Weighted clusters for the spin-1/2 ring-exchange model on the diamond-decorated triangular lattice, J = (1, 1), K = 0.05

Spins 1/2 sit on the infinite triangular lattice with every bond replaced by a bonded pair of sites, each joined to both its ends. Its 2D cell has seven sites (A, B1 to B6), and B1(1,−1) is B1 shifted by (1,−1) cells. Each cell's 15 bonds form two symmetry classes:
class 1, J₁ = 1: A–B1, A–B1(1,−1), A–B2, A–B2(1,−1), A–B3, A–B3(−1,0), A–B4, A–B4(−1,0), A–B5, A–B5(0,1), A–B6, A–B6(0,1) (making a connected net)
class 2, J₂ = 1: B1–B2, B3–B4, B5–B6 (making dimers)
H = Σ J Sᵢ·Sⱼ + K Σ R counts each bond once, with K = 0.05 and ħ = 1. Each cell has a term R on the rings A–B1(1,−1)–A(1,−1)–B2(1,−1), A–B3–A(1,0)–B4 and A–B5(0,1)–A(0,1)–B6(0,1). It is the cyclic permutation of the four spins plus its inverse. Bound the ground-state energy per site, e.

Bounds are rounded outwards (lower ones down, upper ones up), and a tiny safety margin can shift even round values. Gaps and percentages come from the printed numbers.

Let c₁, c₂ be the means of ⟨S·S⟩ over each class and r that of ⟨R⟩ over the rings. Then e = (12/7)c₁ + (3/7)c₂ + (3/140)r. One bond has S·S = −3/4, 1/4 at total spin 0, 1, with levels −0.75, 0.25. R lies between −2 and 2. Term by term, e ≥ −(15/7) × 0.75 − (3/7) × 0.1 = −1.6500.

Any state bounds e from above. These repeat a unit along the given cell vectors, perhaps with commuting or disjoint gates on top, so that interval arithmetic can evaluate them on the infinite lattice.
optimized unit | repeated by | e ≤
seven unentangled spins | (1,0) (0,1) | −0.3214
one 16-site and one 12-site cluster | (2,−4) (1,0) | −0.3749
one 14-site cluster joined by two 4-site gates | (1,0) (1,−2) | −0.3946

For Anderson's cluster bound, spread one cell's total couplings, 12 for c₁, 3 for c₂ and 0.15 for r, over the matching terms in a cluster, to make an operator W. Averaged over its symmetry copies, ⟨W⟩ = 7e in the ground state, so e ≥ λ/7 for its lowest eigenvalue λ. The weights can be tuned, and other terms added with weights that cancel over equivalent places, since neither changes that average. These are six of 44 clusters tried with tuned weights, each the best trade-off of bound and simplicity in its size range, except IV, picked as a weaker contrast:
I, a triangle with three of its eleven neighbours: A, B1, B2, A(−1,1), B1(1,−1), B2(1,−1)
II, a triangle with five of its eleven neighbours: A, B1, B2, A(−1,1), B3(−1,0), B4(−1,0), B5(0,1), B6(0,1)
III, a triangle with six of its eleven neighbours and two further sites: A, B1, B2, B1(1,−1), B2(1,−1), B3(−1,0), B4(−1,0), B5(0,1), B6(0,1), A(−1,0), A(0,1)
IV, a class-2 bond with its two neighbours and eight further sites: B1, B2, A, A(−1,1), B3(−1,0), B4(−1,0), B5(0,1), B6(0,1), B3(−1,1), B4(−1,1), B5(−1,1), B6(−1,1)
V, A with eleven of its twelve neighbours and one further site: A, B1, B2, B1(1,−1), B3(−1,0), B6(0,1), B4(−1,0), B5(0,1), B3, B6, B4, B5, A(−1,1)
VI, a triangle with its eleven neighbours and two further sites: A, B1, B2, A(−1,1), B1(1,−1), B2(1,−1), B3, B4, B5, B6, A(1,0), A(0,−1), B3(−1,0), B4(−1,0), B5(0,1), B6(0,1)

The table has certified lower bounds on e, with the number of free weights in brackets. The gap is from a row's best bound to the best trial state's energy, relative to 0.4000, that state's depth below the infinite-temperature energy 3/560.
cluster | sites | bonds by class | equal weights | tuned weights | added pair terms | added four-site terms | gap | seconds
I | 6 | 6+2 | −0.6358 | −0.5302 (3) | none free | −0.5302 (6) | 34% | 0.1
II | 8 | 8+3 | −0.5643 | −0.4670 (3) | none free | −0.4670 (6) | 18% | 0.3
III | 11 | 12+4 | −0.5690 | −0.4343 (5) | −0.4343 (8) | −0.4340 (57) | 9.9% | 2
IV | 12 | 12+5 | −0.4838 | −0.4603 (2) | −0.4603 (4) | −0.4603 (27) | 16% | 2
V | 13 | 13+5 | −0.5085 | −0.4169 (10) | −0.4146 (34) | not run | 5.0% | 3
VI | 16 | 18+6 | −0.5456 | −0.4024 (3) | −0.4024 (5) | not run | 2.0% | 30
On VI, tuned weights close 95% of the gap from −0.5456 and added pair terms none. The 11 sites of III beat the 12 of IV by 0.0263.

Number the sites of VI from 1 to 16. Each row's terms share its weight evenly.
for | terms | equal weight | mean in a ground state of that W | tuned weight
c₁ | 1–2, 1–3, 1–7, 1–8, 1–9, 1–10 | 4 | −0.308 | 5.887
c₁ | 1–5, 1–6, 1–13, 1–14, 1–15, 1–16 | 4 | 0.000 | 5.434
c₁ | 2–4, 3–4, 7–11, 8–11, 9–12, 10–12 | 4 | −0.483 | 0.679
c₂ | 2–3, 7–8, 9–10 | 1.5 | 0.250 | 1.624
c₂ | 5–6, 13–14, 15–16 | 1.5 | −0.750 | 1.376
r | 1–7–11–8, 4–2–1–3, 12–9–1–10 | 0.15 | 0.642 | 0.15
Equal weights let c₁ be −0.483 on 2–4 but 0.000 on the equivalent 1–5. Tuning gives these two terms the weights 0.11 and 0.91, and both means become −0.127 in a mixture of the tuned W's lowest states. For total Sᶻ = 2, 3, 4, 5, 6, W's lowest levels are −2.8167, −2.8167, −2.8167, −2.6976, −2.5609, and no other sector goes below the least of them. With these rounded weights, interval Cholesky factorization proves W ≥ −2.8168, so e ≥ −0.4024.

So −0.4024 ≤ e ≤ −0.3946, which is 0.0732 to 0.0810 below the unentangled state's −0.3214.
uncertified mean | optimum of cluster VI | best trial state | difference × coefficient in e
c₁ | −0.1245 | −0.0833 | 0.0706
c₂ | −0.4167 | −0.5833 | −0.0714
r | −0.4860 | −0.0833 | 0.0086
The last column adds up to 0.0078, which is cluster VI's gap.

Retuning cluster V, without added terms, at other values of K gives these bounds, beside its uncertified means:
K | e ≥ | c₁ | c₂ | r
−0.55 | −0.6602 | −0.20 | 0.25 | 1.78
−0.35 | −0.5502 | −0.18 | −0.18 | 1.14
−0.15 | −0.4533 | −0.18 | −0.18 | 1.12
0.25 | −0.5358 | 0.00 | −0.75 | −2.00
0.45 | −0.7072 | 0.00 | −0.75 | −2.00
0.85 | −1.0501 | 0.00 | −0.75 | −2.00
Used as a trial state at another K, the original ground state has energy e + ((3/7)r)(K − 0.05), which can't be below that row's bound. Since e ≤ −0.3946, K = 0.25 gives r ≥ (−0.5358 + 0.3946)/(3/35) ≥ −1.648 and K = −0.15 gives r ≤ (−0.4533 + 0.3946)/(−3/35) ≤ 0.685.